Exactly solvable pieces for the mixed-spin (1/2, 1) Heisenberg model on a modulated hyperkagome lattice, J = (1/2, 1/2, 1, 3/4)

Spins 1/2 (A and C sites) and 1 (B sites) sit on an infinite hyperkagome lattice with a periodic pattern of couplings. Its 3D cell has six sites (A1 to A4, B, C), and B(0,0,1) is B shifted by (0,0,1) cells. Each cell's twelve bonds form four symmetry classes:
class 1, J₁ = 1/2: A1–A3, A2–A4 (making dimers)
class 2, J₂ = 1/2: A1–B, A2–B(0,0,1), A3–B, A4–B(0,0,1) (making four-arm stars)
class 3, J₃ = 1: A1–C, A2–C, A3–C(0,1,0), A4–C(−1,0,0) (making four-arm stars)
class 4, J₄ = 3/4: A1–A2, A3–A4(1,1,0) (making dimers)
H = Σ J Sᵢ·Sⱼ counts each bond once, with ħ = 1. Bound the ground-state energy per site, e.

Decimal bounds are rounded outwards (lower ones down, upper ones up). Gaps and percentages come from the printed numbers.

Let cₖ be the mean of ⟨S·S⟩ over class k. The classes have 1/3, 2/3, 2/3 and 1/3 bonds per site, so e = (1/6)c₁ + (1/3)c₂ + (2/3)c₃ + (1/4)c₄. An operator inequality on a small piece, averaged over its symmetry copies, constrains c₁, c₂, c₃ and c₄ in any state. Minimizing e under such constraints gives a lower bound. A piece's sites are numbered as listed, and a sum of spins shares its letter with its quantum number.

Single bonds allow −3/4 ≤ c₁, c₃, c₄ ≤ 1/4 for spins 1/2 and 1/2 and −1 ≤ c₂ ≤ 1/2 for spins 1/2 and 1, so e ≥ −55/48, with the optimum c = (−3/4, −1, −3/4, −3/4).

Stars.
(a) On the three-arm star {A1, A2, C, B}, K = S₂+S₃+S₄ and T = S₁+K give S₁·K = (1/2)T(T+1) − (1/2)K(K+1) − 3/8, with minimum −3/2 at (K, T) = (2, 3/2) (next −1 at (1, 1/2), then 0 at (0, 1/2)). Its bonds 1–4 (class 2), 1–3 (class 3) and 1–2 (class 4) give c₂ + c₃ + c₄ ≥ −3/2, which the last optimum's −5/2 violates.
(b) On the four-arm star {B, A1, A3, A2(0,0,−1), A4(0,0,−1)}, K = S₂+S₃+S₄+S₅ and T = S₁+K give S₁·K = (1/2)T(T+1) − (1/2)K(K+1) − 1, with minimum −3 at (K, T) = (2, 1) (next −2 at (1, 0), then −1 at (1, 1) and (2, 2)). Its four bonds of class 2 give 4c₂ ≥ −3, which the last optimum's −4 violates.
(c) On the four-arm star {C, A1, A2, A3(0,−1,0), A4(1,0,0)}, K = S₂+S₃+S₄+S₅ and T = S₁+K give S₁·K = (1/2)T(T+1) − (1/2)K(K+1) − 3/8, with minimum −3/2 at (K, T) = (2, 3/2) (next −1 at (1, 1/2), then 0 at (0, 1/2)). Its four bonds of class 3 give 4c₃ ≥ −3/2, which the last optimum's −3 violates.
(d) On the four-arm star {A1, A2, A3, C, B}, K = S₂+S₃+S₄+S₅ and T = S₁+K give S₁·K = (1/2)T(T+1) − (1/2)K(K+1) − 3/8, with minimum −7/4 at (K, T) = (5/2, 2) (next −5/4 at (3/2, 1), then −3/4 at (1/2, 0)). Its bonds 1–3 (class 1), 1–5 (class 2), 1–4 (class 3) and 1–2 (class 4) give c₁ + c₂ + c₃ + c₄ ≥ −7/4, which the last optimum's −13/4 violates.
By (a), (b), (c) and (d), e = (1/12)(c₂ + c₃ + c₄) + (1/48)(4c₂) + (5/48)(4c₃) + (1/6)(c₁ + c₂ + c₃ + c₄) ≥ −1/8 − 1/16 − 5/32 − 7/24 = −61/96, now at c = (−1/4, −3/4, −3/8, −3/8).

Simplices.
(e) On the triangle {A1, A3, B}, T = S₁+S₂+S₃ gives S₁·S₂ + S₁·S₃ + S₂·S₃ = (1/2)T(T+1) − 7/4, with minimum −7/4 at T = 0 (next −3/4 at 1, then 5/4 at 2). Its bonds 1–2 (class 1) and 1–3, 2–3 (class 2) give c₁ + 2c₂ ≥ −7/4, which the last optimum's −7/4 just meets.
(f) On the triangle {A1, A2, C}, T = S₁+S₂+S₃ gives S₁·S₂ + S₁·S₃ + S₂·S₃ = (1/2)T(T+1) − 9/8, with minimum −3/4 at T = 1/2 (next 3/4 at 3/2). Its bonds 1–3, 2–3 (class 3) and 1–2 (class 4) give 2c₃ + c₄ ≥ −3/4, which the last optimum's −9/8 violates.
By (c), (e) and (f), e = (1/24)(4c₃) + (1/6)(c₁ + 2c₂) + (1/4)(2c₃ + c₄) ≥ −1/16 − 7/24 − 3/16 = −13/24, now at c = (−1/4, −3/4, −3/8, 0).

Pieces with weighted inner bonds.
(g) On the bow tie {B, A1, A3, A2(0,0,−1), A4(0,0,−1)}, K = S₂+S₃, L = S₄+S₅, M = K+L and T = S₁+M give S₁·M + S₄·S₅ + S₂·S₃ = (1/2)T(T+1) − (1/2)M(M+1) + (1/2)L(L+1) + (1/2)K(K+1) − 5/2, with minimum −5/2 at (K, L, M, T) = (0, 1, 1, 0) and (1, 1, 2, 1) (next −3/2), up to swapping like groups of sites. Its bonds 2–3, 4–5 (class 1) and 1–2, 1–3, 1–4, 1–5 (class 2) give 2c₁ + 4c₂ ≥ −5/2, which the last optimum's −7/2 violates.
(h) On the bow tie {C, A1, A2, A3(0,−1,0), A4(1,0,0)}, K = S₂+S₃, L = S₄+S₅, M = K+L and T = S₁+M give 2S₁·M + S₄·S₅ + S₂·S₃ = T(T+1) − M(M+1) + (1/2)L(L+1) + (1/2)K(K+1) − 9/4, with minimum −5/2 at (K, L, M, T) = (0, 1, 1, 1/2) and (1, 1, 2, 3/2) (next −3/2 at (0, 0, 0, 1/2) and (1, 1, 1, 1/2)), up to swapping like groups of sites. Its bonds 1–2, 1–3, 1–4, 1–5 (class 3) and 2–3, 4–5 (class 4), counted with their weights, give 8c₃ + 2c₄ ≥ −5/2, which the last optimum's −3 violates.
By (f), (g) and (h), e = (1/6)(2c₃ + c₄) + (1/12)(2c₁ + 4c₂) + (1/24)(8c₃ + 2c₄) ≥ −1/8 − 5/24 − 5/48 = −7/16, now at c = (0, −5/8, −1/4, −1/4).

Trial states give upper bounds.
Point the spins in a plane, with A1 at 0°, A2 at 270°, A3 at 0°, A4 at 270°, B at 180°, C at 135°, and turn them by 0°, 0° and 270° per cell along the three axes. Then c₁ = (1/4)cos 0°, c₂ = (1/2)cos 180°, c₃ = (1/4)cos 135° and c₄ = (1/4)cos 90°, so e ≤ −0.2428.
Put B and C down and A1, A2, A3 and A4 up in every cell. Then 0 of 2, 4 of 4, 4 of 4 and 0 of 2 bonds are antiparallel, so c = (1/4, −1/2, −1/4, 1/4) and e ≤ −11/48 < −0.2291.
On each antiparallel bond, with i up and j down, now apply exp(−2iθ SˣᵢSʸⱼ), and write s = sin θ, u = cos θ. These gates commute, and a partner of spin S shortens a site's mean spin by u^(2S). Summing 2S over a site's partners gives m = 3 (A1, A2, A3, A4) and 4 (B, C). With g = uᵐ⁻¹, a gated bond's ⟨S·S⟩ is multiplied by gᵢgⱼ + s(gᵢ + gⱼ), and any other's by u^(2S) for each partner that its ends don't share:
  c₁ = (1/4)u²
  c₂ = −(1/2)u⁵ − (1/2)su² − (1/2)su³
  c₃ = −(1/4)u⁵ − (1/4)su² − (1/4)su³
  c₄ = (1/4)u⁴
At s = 0.35, c ≈ (0.2194, −0.6581, −0.3290, 0.1925) and e ≤ −0.3540.
Or isolate the tailed triangle {B, A4(0,0,−1), A1, A3} and the bond {A2, C}, repeated in every cell. Rotation-averaged ground states make all other bonds vanish. On {B, A4(0,0,−1), A1, A3}, K = S₃+S₄, L = S₂+K and T = S₁+L give (1/2)S₁·L + (1/2)S₃·S₄ = (1/4)T(T+1) − (1/4)L(L+1) + (1/4)K(K+1) − 7/8, with minimum −9/8 at (K, L, T) = (1, 3/2, 1/2). So e ≤ (−9/8 − 3/4)/6 = −5/16 = −0.3125.

Each row keeps the pieces above it, except in the last column. Gaps run from the exact fractions above to the −0.3540 of the gated state, relative to its magnitude.
pieces added | inequalities kept for these pieces (the strongest for each left side) | e ≥ | gap | e ≥ from these and single bonds
single bonds | 8 | −1.1459 | 224% | −1.1459
stars | 13 | −0.6355 | 79% | −0.6355
simplices | 2 | −0.5417 | 53% | −0.5625
pieces with weighted inner bonds | 26 | −0.4375 | 24% | −0.4375
The last column also rests on:
  4c₃ + 2c₄ ≥ −3/2, from weights 1 (1–2, 1–3, 1–4, 1–5, 2–3, 4–5) on the bow tie {C, A1, A2, A3(0,−1,0), A4(1,0,0)}
  for simplices, e = (1/12)(−c₄) + (1/6)(c₁ + 2c₂) + (1/3)(2c₃ + c₄) ≥ −1/48 − 7/24 − 1/4 = −9/16
  for pieces with weighted inner bonds, e = (1/12)(2c₁ + 4c₂) + (1/12)(4c₃ + 2c₄) + (1/24)(8c₃ + 2c₄) ≥ −5/24 − 1/8 − 5/48 = −7/16
Of the inequalities kept in all rows together, 32 aren't printed above, as no bound in the table needs them.

So −0.4375 ≤ e ≤ −0.3540. The gated state leaves slack 0.2845 in (f), 0.3064 in (g) and 0.2530 in (h). Multiplied by 1/6, 1/12 and 1/24, that is 56.8%, 30.6% and 12.6% of the gap of 0.0835. With e ≤ −0.3540, single bonds and the lettered inequalities force −0.750 ≤ c₂ ≤ 0.001; −0.375 ≤ c₃ ≤ 0.063.

Varying J₂ alone also uses:
  c₁ + c₃ ≥ −1, from equal weights on the two-arm star {A1, A3, C}
  2c₁ + 2c₂ ≥ −3/2, from weights 2 (2–3) and 1 (1–2, 1–3) on the triangle {B, A1, A3}
  2c₁ + 3c₃ + 2c₄ ≥ −9/4, from weights 2 (1–2, 1–3, 1–4) and 1 (3–4) on the tailed triangle {A1, A3, A2, C}
  6c₁ + 8c₂ + 9c₃ + 6c₄ ≥ −35/4, from weights 6 (1–2, 1–3, 1–4, 1–5), 3 (4–5) and 2 (2–3) on the bow tie {A1, A3, B, A2, C}
The bound is then a broken line:
J₂ | optimal c | e ≥
0 to 1/20 | (−19/28, −1/14, −9/28, 1/28) | −107/336 − (1/21)J₂
1/20 to 19/60 | (−1/2, −1/4, −1/4, −1/4) | −5/16 − (1/6)J₂
19/60 to 11/30 | (−1/4, −1/2, −17/60, −7/60) | −187/720 − (1/3)J₂
11/30 to 1/2 | (0, −5/8, −1/4, −1/4) | −11/48 − (5/12)J₂
1/2 to 2 | (1/4, −3/4, −1/4, −1/4) | −3/16 − (1/2)J₂